A strict-correlation bound on the ground state of five electrons hopping on 8 sites of a diamond lattice

A finite lattice model has five spin-½ electrons, at most two per site. With coordinates in units of 1/√3, the sites are A (2,0,0), B (2,4,0), C (1,1,1), D (3,3,1), E (2,2,2), F (0,4,2), G (3,1,3), H (1,3,3). The screened pair energy 100 exp(−r/2)/r is rounded to w = 61, 27, 20, 14, 11, 9 at squared distances r² = 1, 8/3, 11/3, 16/3, 19/3, 8. A pair on one site has w = 90. An attraction −w to each of B, E and H (−90 on the site itself) gives the rounded site energies v = A −52, B −137, C −108, D −149, E −178, F −115, G −99, H −171. With n_i counting the particles on site i, the Hamiltonian is Ĥ = T + Σ v_i n_i + W, where W is the total repulsion and T hops with amplitude −t = −3 along the bonds AC, BD, CE, DE, EG, EH, FH. E₀ is its lowest eigenvalue.

Bounds are rounded outwards (lower ones down, upper ones up). Gaps come from the printed numbers.

The pair energies are
   A  B  C  D  E  F  G  H
A 90 14 61 20 27  9 20 11
B    90 20 61 27 27 11 20
C       90 27 61 20 27 27
D          90 61 20 27 27
E             90 27 61 61
F                90 11 61
G                   90 27
H                      90

Upper bounds. Without hopping, a best configuration (list of occupied sites) is BCDGH, with repulsion 20 + 61 + 11 + 20 + 27 + 27 + 27 + 27 + 27 + 27 = 274 and site energy −664, so E₀ ≤ −390. A trial vector from diagonalizing 1568 states of least |S_z| gives E₀ ≤ −394.36, with ⟨n⟩ = A 0.01, B 1.07, C 0.24, D 0.88, E 0.04, F 0.09, G 0.81, H 1.85 (rounding makes them total 4.99). Gaps are relative to the 4.36 that hopping gains.

Lower bounds. For any potential u, Ĥ = (T + Σ (v_i + u_i) n_i) + (W − Σ u_i n_i). The first part describes free fermions, and is at least the sum of its lowest filled levels, which are rounded down here. The second is classical, and is at least its minimum over the 504 configurations.
1. Take u = 0. The filled levels sum to −2·179.60 − 2·170.12 − 149.42 = −848.86. The classical minimum is 211, at ABFGH. So E₀ ≥ −637.86 (gap 5585%).
2. Take u = −v, which leaves bare hopping. The filled levels sum to −2·6.57 − 2·3.00 − 3.00 = −22.14. The classical minimum is 274 − 664 = −390, at BCDGH (tied with BCDHH, BCGHH and BDGHH). So E₀ ≥ −412.14 (gap 408%).
3. Take the mean field of the trial occupations, Σ_{j≠i} w_ij ⟨n_j⟩ + 45⟨n_i⟩, rounded and shifted: u = (0, 70, 47, 102, 178, 92, 46, 79). The filled levels sum to −2·92.23 − 2·67.45 − 62.05 = −381.41. The classical minimum is 302 − 518 = −216, at ABEEF. So E₀ ≥ −597.41 (gap 4657%).
4. Maximize over u, which is Kohn–Sham theory with the strictly correlated functional, and round: u = (0, 80.5, 51, 93.5, 131, 64.5, 41, 113). The filled levels sum to −2·60.82 − 2·59.05 − 58.67 = −298.41. The classical minimum is 302 − 407 = −105, at ABEEF (tied with ABEFH, BCDGH and BCDHH). So E₀ ≥ −403.41 (gap 208%).

Before u is rounded, mixtures of the free ground states and of the classical minima share one density, A 0.15, B 1.00, C 0.85, D 0.85, E 0.28, F 0.15, G 0.33, H 1.39 (uncertified). The determinant of the filled levels is itself a trial state, with energy at most −367.9, which is worse than not hopping at all. The gap of 9.05 has two sources: the trial vector lies 5.47 above step 4's sum of levels and 3.58 above its classical minimum. Eight of the vector's likeliest configurations are
configuration | repulsion W | Σu | W − Σu above its minimum | probability
BDGHH | 337 | 441 | 1 | 0.574
BCDHH | 346 | 451 | 0 | 0.146
BDFGH | 292 | 392.5 | 4.5 | 0.067
BBGHH | 336 | 428 | 13 | 0.062
BCDGH | 274 | 379 | 0 | 0.037
BCGHH | 296 | 398.5 | 2.5 | 0.030
BDEGH | 383 | 459 | 29 | 0.0092
ABDHH | 301 | 400 | 6 | 0.0090

Changing the hopping, with u optimized anew and each gap relative to that hopping's gain:
t | E₀ ≥, with u = 0 | E₀ ≥, best u | E₀ ≤ | gap
1 | −636.3 | −393.05 | −390.52 | 487%
3 | −637.9 | −403.41 | −394.36 | 208%
10 | −654.5 | −450.43 | −426.18 | 67%
30 | −756.6 | −593.12 | −557.55 | 21%
100 | −1237.0 | −1104.73 | −1062.72 | 6.2%